Ising model on the rectangular lattice, with J₁, J₂, J₅, Y and h

The infinite rectangular lattice consists of the integer points (x, y), with metric R² = x² + 2y². Each site has a spin σ = ±1, and H = Σ J σᵢσⱼ + Σ Y σᵢσⱼσₖσₗ − Σ h σᵢ, counting each pair once, with couplings labelled by symmetry class. Y acts on every image of the rectangle (0,0), (1,0), (0,1), (1,1) (1 per site).

class | R² | example | pairs per site
1 | 1 | (0,0) to (1,0) | 1
2 | 2 | (0,0) to (0,1) | 1
5 | 6 | (0,0) to (2,1) | 2

Bound the ground-state energy per site, E₀, for (J₁, J₂, J₅, Y, h) = (3, 2, 1, 1, 15), (3, 1, −1, 1, 1), (4, −2, 1, 1, 2), (4, 1, −1, 1, 1) and (−12, −7, 6, −1, 3).

With spatial averages M = ⟨σ⟩, C = ⟨σᵢσⱼ⟩ and U = ⟨σᵢσⱼσₖσₗ⟩, the energy per site is E = J₁C₁ + J₂C₂ + 2J₅C₅ + YU − hM. An inequality that holds in every state of a small cluster can be averaged over all the cluster's symmetry images. That makes it a linear constraint on these moments in any configuration, periodic or not. Below, a, b, c, … are the values on a cluster's sites, in order, and brackets give the classes of their pairs. Each step adds a constraint that the last optimum violates, and minimizes E again. The steps were picked from a wider search, with the final certificate known.

For (3, 2, 1, 1, 15), E = −15M + 3C₁ + 2C₂ + 2C₅ + U. Term by term, E ≥ −23 at the moments (M, C₁, C₂, C₅, U) = (1, −1, −1, −1, −1).
On the pair a (0,0), b (1,0) [in class 1], L₁ = ⟨(1−a)(1−b)⟩ = 1 − 2M + C₁ ≥ 0. It was −2 at the last optimum; now linear programming gives E ≥ −17 at (1, 1, −1, −1, −1).
On (0,0), (2,1) [in class 5], L₂ = ⟨(1−a)(1−b)⟩ = 1 − 2M + C₅ ≥ 0. It was −2; now E ≥ −13 at (1, 1, −1, 1, −1).
On (0,0), (0,1) [in class 2], L₃ = ⟨(1−a)(1−b)⟩ = 1 − 2M + C₂ ≥ 0. It was −2; now E ≥ −9 at (1, 1, 1, 1, −1).
On the rectangle a (0,0), b (1,0), c (0,1), d (1,1), add these lines, whose means follow the arrows:
  −(ab + cd) → −2C₁
  abcd → U
Over 2⁴ states the least sum is −1, so L₄ = 1 − 2C₁ + U ≥ 0. It was −2; now E ≥ −17/2 at (1/2, 0, 0, 0, −1).
The certificate is E + 17/2 = (7/2)L₁ + 2L₂ + 2L₃ + (1/4)L₄ + (3/4)(1 + U), in which no term is negative. From above, a search of periodic cells suggests σ = −1 only where 2x + y ≡ 0 mod 4 (4-site cell). Per cell 2 of 4, 2 of 4 and 4 of 8 pairs are antiparallel, which matches the optimum, so E₀ = −17/2.
Relative to the ordering energy (a uniformly random configuration’s energy minus this one’s), 17/2, the gap went 171%, 100%, 53%, 5.9%, 0, and dropping one constraint reopens it to 76% (L₁), 29% (L₂), 29% (L₃) or 5.9% (L₄). For general couplings the multipliers are (h − 2J₂ − 4J₅)/2 on L₁, 2J₅ on L₂, J₂ on L₃, (h − 2J₁ − 2J₂ − 4J₅)/4 on L₄ and (2J₁ + 2J₂ + 4J₅ + 4Y − h)/4 on (1 + U). Varying h alone, the proof holds for 14 ≤ h ≤ 18. Above 18 the structure is beaten by σ = +1 everywhere, with moments (1, 1, 1, 1, 1).

For (3, 1, −1, 1, 1), E = −M + 3C₁ + C₂ − 2C₅ + U. With L₁ to L₄, E ≥ −7 at (0, −1, −1, 1, −1).
On the parallelogram a (1,1), b (−1,0), c (0,0), d (0,1) [bc, da in class 1; cd in 2; ab in 5], one of a = b, b ≠ c, c ≠ d, d ≠ a must fail. Their failure rates obey (1 − C₅)/2 + 2(1 + C₁)/2 + (1 + C₂)/2 ≥ 1, or L₅ = 2 + 2C₁ + C₂ − C₅ ≥ 0. It was −2; now E ≥ −5 at (0, −1, 1, 1, −1).
On the sites of L₄, add:
  ab + cd → 2C₁
  abcd → U
Over 2⁴ states the least sum is −1, so L₆ = 1 + 2C₁ + U ≥ 0. It was −2; now E ≥ −4 at (1/3, −1/3, −1/3, 1, −1/3).
On a (0,0), b (1,0), c (2,0), d (0,1), e (1,1), add:
  2bc + ab + de → 4C₁
  ad + be → 2C₂
  −2cd → −2C₅
  ae − bd → 0, in a further class 3, with R² = 3
  abde → U
Over 2⁵ states the least sum is −3, so L₇ = 3 + 4C₁ + 2C₂ − 2C₅ + U ≥ 0. It was −4/3; now E ≥ −7/2 at (1/2, 0, 0, 1, −1).
The certificate is E + 7/2 = (1/4)L₁ + (1/4)L₃ + (5/8)L₆ + (3/8)L₇ + (5/4)(1 − C₅). Take σ = −1 only where x + 2y ≡ 0 mod 4 (4-site cell). Per cell 2 of 4, 2 of 4 and 0 of 8 pairs are antiparallel, which matches the optimum, so E₀ = −7/2.
Relative to the ordering energy, 7/2, the gap went 100%, 43%, 14%, 0, and dropping one constraint reopens it to 14% (L₁), 7.1% (L₆) or 14% (L₇). Dropping just L₃ costs nothing. As M = 1/2 − (1/4)L₁ − (1/4)L₃ − (1/8)L₆ + (1/8)L₇ − (1/4)(1 − C₅), any configuration within ε of E₀ has 1/2 − ε ≤ M ≤ 1/2 + (1/3)ε.

For (4, −2, 1, 1, 2), E = −2M + 4C₁ − 2C₂ + 2C₅ + U. With L₁ to L₇, E ≥ −7 at (0, −1, 1, −1, 1).
On the parallelogram a (0,1), b (0,0), c (−1,0), d (1,1) [bc, da in 1; ab in 2; cd in 5], one of a = b, b ≠ c, c ≠ d, d ≠ a must fail. Their failure rates obey (1 − C₂)/2 + 2(1 + C₁)/2 + (1 + C₅)/2 ≥ 1, or L₈ = 2 + 2C₁ − C₂ + C₅ ≥ 0. It was −2; now E ≥ −5 at (1/3, −1/3, 1, −1/3, −1/3).
On the sites of L₄, add:
  −(ac + bd) → −2C₂
  abcd → U
Over 2⁴ states the least sum is −1, so L₉ = 1 − 2C₂ + U ≥ 0. It was −4/3; now E ≥ −9/2 at (1/4, −1/2, 1/2, −1/2, 0).
On the sites of L₇, add:
  2bc + ab + de → 4C₁
  −(ad + be) → −2C₂
  2cd → 2C₅
  bd − ae → 0, in class 3
  abde → U
Over 2⁵ states the least sum is −3, so L₁₀ = 3 + 4C₁ − 2C₂ + 2C₅ + U ≥ 0. It was −1; now E ≥ −11/3 at (1/3, −1/3, 1, −1/3, 1).
The certificate is E + 11/3 = (2/3)L₁ + (1/3)L₂ + (1/6)L₉ + (5/6)L₁₀. Take σ = −1 only where x ≡ 0 mod 3 (3-site cell). Per cell 2 of 3, 0 of 3 and 4 of 6 pairs are antiparallel, which matches the optimum, so E₀ = −11/3.
Relative to the ordering energy, 11/3, the gap went 91%, 36%, 23%, 0, and dropping one constraint reopens it to 36% (L₁), 9.1% (L₂), 9.1% (L₉) or 23% (L₁₀). The simpler choice of σ = −1 only where x + y ≡ 0 mod 2 (2-site cell) has moments (0, −1, −1, −1, 1), so the certificate's nonzero term is L₉ = 4, and it lies (1/6)·4 = 2/3 above the lower bound.

For (4, 1, −1, 1, 1), E = −M + 4C₁ + C₂ − 2C₅ + U. With L₁ to L₁₀, E ≥ −4 at (0, −1, 1, 1, 1).
The certificate is E + 4 = (1/2)L₁ + (1/2)L₅ + (3/4)L₆ + (1/4)L₇ + (1 − C₅). Take σ = −1 only where x ≡ 0 mod 2 (2-site cell). Per cell 2 of 2, 0 of 2 and 0 of 4 pairs are antiparallel, which matches the optimum, so E₀ = −4.
Relative to the ordering energy, 4, dropping one constraint reopens the gap to 25% (L₁) or 8.3% (L₇). Dropping just L₅ or L₆ costs nothing. For general couplings the multipliers are h/2 on L₁, (2J₁ − 2J₂ − 4Y − h)/2 on L₅, (2J₁ − 4J₂ − h)/4 on L₆, (4J₂ + 4Y + h − 2J₁)/4 on L₇ and −J₂ − 2J₅ on (1 − C₅). Varying h alone, the proof holds for 0 ≤ h ≤ 2. Above 2 the structure is beaten by σ = −1 only where x + 2y ≡ 0 mod 4 (4-site cell), with moments (1/2, 0, 0, 1, −1).

For (−12, −7, 6, −1, 3), E = −3M − 12C₁ − 7C₂ + 12C₅ − U. With L₁ to L₁₀, E ≥ −32 at (0, 1, 1, −1, 1).
On the parallelogram a (1,1), b (0,1), c (0,0), d (−1,0) [ab, cd in 1; bc in 2; da in 5], one of a = b, b = c, c = d, d ≠ a must fail. Their failure rates obey 2(1 − C₁)/2 + (1 − C₂)/2 + (1 + C₅)/2 ≥ 1, or L₁₁ = 2 − 2C₁ − C₂ + C₅ ≥ 0. It was −2; now E ≥ −20 at (0, 0, 1, −1, 1).
The certificate is E + 20 = (3/2)L₂ + 6L₁₁ + (1 − C₂) + (9/2)(1 + C₅) + (1 − U). Take σ = −1 only where x ≡ 0, 1 mod 4 (4-site cell). Per cell 2 of 4, 0 of 4 and 8 of 8 pairs are antiparallel, which matches the optimum, so E₀ = −20.
Relative to the ordering energy, 20, the gap went 60%, 0, and dropping one constraint reopens it to 7.5% (L₂) or 60% (L₁₁). The simpler choice of σ = −1 only where y ≡ 0 mod 2 (2-site cell) has moments (0, 1, −1, −1, 1), so the certificate's nonzero term is 1 − C₂ = 2, and it lies 2 above the lower bound.

The searches whose results were kept took 0.7 s.